³⁴Si in the d5/2–s1/2–d3/2 shell model with pairing and quadrupole forces, spin 2

³⁴Si is modelled as six protons outside an inert ²⁸O core, in the finite basis of the orbits 0d5/2, 1s1/2 and 0d3/2 at ε = 0, 3.5 and 6 MeV. They interact only through pairing of time-reversed states, with G = 0.4 MeV (so that a J = 0 pair in one orbit gains (j + ½)G), and the force −0.25 MeV·(r₁r₂/b²)² P₂(cos θ₁₂) between distinct nucleons, for oscillator orbitals of length b. Bound E, the lowest of the 33 levels with spin I = 2.

Bounds are rounded outwards (lower ones down, upper ones up). Gaps come from the printed numbers, and each set of other percentages is rounded to sum to 100%, counting any unlisted rest.

Diagonal elements of the interaction V, in MeV:
d5/2–d5/2, J = 0, 2, 4: −1.90, −0.07, 0.35
d5/2–s1/2, J = 2, 3: −0.10, 0.50
d5/2–d3/2, J = 1…4: −0.44, −0.05, 0.50, −0.10
s1/2–s1/2, J = 0: −0.40
s1/2–d3/2, J = 1, 2: 0.50, 0.10
d3/2–d3/2, J = 0, 2: −1.41, 0.37
Between J = 0 pairs in d5/2, s1/2, d3/2, V ≈ [−1.90, −1.56, −1.19; −1.56, −0.40, −1.27; −1.19, −1.27, −1.41].

Average over all determinants of (d5/2)⁶. Pair counts times means of the unrounded V are 15·0.060 for d5/2–d5/2. With Σε = 0, this centroid, taken without regard to spin, is 0.90.

H is the sum over 15 pairs of V + (ε₁ + ε₂)/5, whose lowest eigenvalues are at least −3.207 (J = 0), −0.502 (J = 2), 0.244 (J = 4) and 0.348 (J = 2). So E ≥ 15·(−3.207) ≥ −48.11. By Yang's bound one pair state holds at most 6·8/(2·12) = 2 pairs, so filling the multiplets gives E ≥ 2·(−3.207) + 10·(−0.502) + 3·0.244 ≥ −10.71.

Minimizing ⟨H⟩ over two-body density matrices that obey necessary conditions gives a lower bound. Coupled to good angular momentum, the matrix has 30 entries, with ⟨I²⟩ = 6 (which fixes the spin only on average). D, Q and G require ⟨O†O⟩ ≥ 0 for O = aa, a†a† and a†a, and T1 and T2 require ⟨O†O + OO†⟩ ≥ 0 for a†a†a† and a†a†a, in blocks labelled by the rank of O. Where a row's optimum clearly violates a block not yet imposed, one is named.
conditions | blocks, largest size | E ≥ | gap | violated eigenvalue | time
D | 5, 5 | −17.76 | 559% | G(1): −2.3 | 20 ms
DQ | 10, 5 | −17.19 | 545% | G(1): −2.0 | 40 ms
DG | 11, 8 | 0.88 | 93% | Q(0): −0.15 | 70 ms
DQG | 16, 8 | 1.41 | 80% | T2(1/2): −0.045 | 70 ms
+T1 | 22, 10 | 1.53 | 77% | T2(1/2): −0.029 | 0.1 s
+T2 | 29, 32 | 1.74 | 72% | – | 0.2 s
From above, diagonalization (109 states, 20 ms) gives 4.61. So 1.74 ≤ E ≤ 4.61 MeV, with the lower bound from the +T2 row, whose own certificate isn't printed. Gaps to that upper bound are shares of 4.00 MeV, the depth of V's lowest eigenvalue.

In the trial state, the DQG certificate's squares make up its gap of 3.20 MeV (G 94%, Q 5%, D 1%). Of its 6 G blocks, these matter most. Listed, from unrounded values, are the lowest eigenvalue at the DQ optimum, the MeV lost if the block is dropped, its squares' value in the trial state, and the main transitions in its leading square.
block | eigenvalue | loss | value | transitions
(1) | −2.00 | 1.3 | 2.65 | 50% d5/2→d5/2, 36% d3/2→d3/2, 8% d3/2→d5/2
(2) | −1.13 | 0.17 | 0.18 | 72% d3/2→d5/2, 13% s1/2→d5/2, 6% s1/2→d3/2
(3) | −1.13 | 0.0061 | 0.17 | 78% d5/2→d5/2, 16% d3/2→d5/2

The orbits' occupations (uncertified), and the number of pairs in the fullest J = 0 state:
optimum | d5/2 | s1/2 | d3/2 | pairs
DQ | 3.00 | 1.00 | 2.00 | 7.80
DQG | 5.54 | 0.19 | 0.27 | 1.08
+T1 | 5.45 | 0.25 | 0.30 | 1.14
+T2 | 5.52 | 0.23 | 0.26 | 1.03
diagonalization | 4.92 | 1.02 | 0.07 | 0.66

The lowest level of each of these spins, with the same H, has these two lower bounds and upper bound:
I | DQG | +T2 | E ≤
0 | 0.13 | 0.18 | 0.20
2 | 1.41 | 1.74 | 4.61
4 | 4.62 | 5.53 | 6.66
6 | 9.76 | 11.81 | 11.99
Above the I = 0 level, I = 2 lies at 1.54 to 4.43, I = 4 lies at 5.33 to 6.48 and I = 6 lies at 11.61 to 11.81 MeV. A mixture of the I = 0 and 6 trial states has the same ⟨I²⟩ as I = 2 and an energy of at most 1.89, so no further positivity condition could lift that spin's bound above that energy.